Exact dimer ground states of a spin-½ chain with one dimer and a lone spin per cell

Each cell n ∈ ℤ has spins aₙ, bₙ and cₙ of length ½ (ħ = 1), in that order. With Tₙ = aₙ + bₙ,

H = D + λV, D = Σₙ 0.5 Tₙ², V = Σₙ [aₙ·Tₙ₊₁ + cₙ·Tₙ₊₁ + 2 aₙ₊₁·Tₙ].

Singlets on these dimers have energy 0. Bracket the range −λ₋ ≤ λ ≤ λ₊ in which no state is lower.

Bounds are rounded outwards (lower ones down, upper ones up). Percentages come from the printed bounds.

If C is a spin, or a sum of spins, outside a dimer of total spin T, and has length at most ℓ, then −r T²/2 ≤ C·T ≤ ℓ T²/2, with r = 1 for ℓ = ½ and ℓ + 1 otherwise, the triplet being the worst case. H ≥ 0 as long as each dimer's term in D pays for its terms in λV.

For λ > 0, the terms of V, grouped by dimer, obey (aₙ₋₁ + cₙ₋₁ + aₙ₊₁)·Tₙ + aₙ₊₁·Tₙ ≥ −(5/2 + 1) Tₙ²/2, so λ₊ ≥ 2/7. H is also the sum of the translates of

0.07 T₁² + 0.4 T₂² + 0.03 T₃² + λ[0.62 a₁·T₂ + 0.38 a₂·T₃ + c₁·T₂ + 0.78 a₂·T₁ + 1.22 a₃·T₂],

which on a₁…b₃ first turns negative at |λ| = 0.3005 for total spin 0, 0.3005 for 1, 0.3021 for 2 and 0.4707 for 3 (and no sooner for any other), so λ₊ ≥ 0.3.

Any state with ⟨λV⟩ < 0 wins once |λ| > ⟨D⟩/|⟨V⟩|. Trial states that gained little or nothing are left out. As a product state that repeats every two cells, couple a₁ with a₂ to a singlet, so that ⟨a₁·a₂⟩ = −3/4; likewise c₁ with b₂; likewise c₂ with b₃. Per cell this has ⟨D⟩ = 3/4 and ⟨V⟩ = −15/8, so λ₊ ≤ 2/5. The best state of a finite run, with singlets and unpolarized lone spins elsewhere, gives λ₊ ≤ 0.3936 on c₁…b₃ (total spin 0), 0.3745 on a₁…b₃ (0), 0.3558 on c₁…b₄ (½), 0.3458 on a₁…b₄ (½) and 0.3423 on c₁…b₅ (1). Matrix-product states of bond dimension χ give λ₊ ≤ 0.8752/2.5657 ≤ 0.3412 (χ = 4), 0.7690/2.3256 ≤ 0.3307 (χ = 8), 0.7058/2.1478 ≤ 0.3287 (χ = 16) and 0.7164/2.1827 ≤ 0.3283 (χ = 32). The shares printed above for a₁…b₃ are rounded, so its optimized bound below is higher. Sharing each term among its copies in a cluster, equally or optimally, gives these lower bounds on λ₊:

best cluster tried of each length | equal shares | optimized | short of 0.3283 by | time
a₁…b₂ | 0.2499 | 0.2499 | 24% | 0.03 s
a₁…c₂ | 0.2499 | 0.2499 | 24% | 0.04 s
a₁…a₃ | 0.224 | 0.294 | 10% | 0.05 s
a₁…b₃ | 0.249 | 0.301 | 8.3% | 0.09 s
c₁…b₄ | 0.264 | 0.301 | 8.3% | 0.1 s
a₁…a₄ | 0.252 | 0.307 | 6.5% | 0.3 s
a₁…b₄ | 0.259 | 0.309 | 5.9% | 1 s
c₁…b₅ | 0.276 | 0.3099 | 5.6% | 6 s

So 0.3099 ≤ λ₊ ≤ 0.3283. The lower bound comes from the row c₁…b₅, and the upper from the state with χ = 32, by separate certificates that are not printed.

For λ < 0, the terms of −V, grouped by dimer, obey −(aₙ₋₁ + cₙ₋₁ + aₙ₊₁)·Tₙ − aₙ₊₁·Tₙ ≥ −(3/2 + 1/2) Tₙ²/2, so λ₋ ≥ 1/2.

As a product state that repeats every cell, point a₁, b₁, c₁ up. Per cell this has ⟨D⟩ = 1 and ⟨V⟩ = 2, so λ₋ ≤ 1/2. So λ₋ = 1/2 exactly.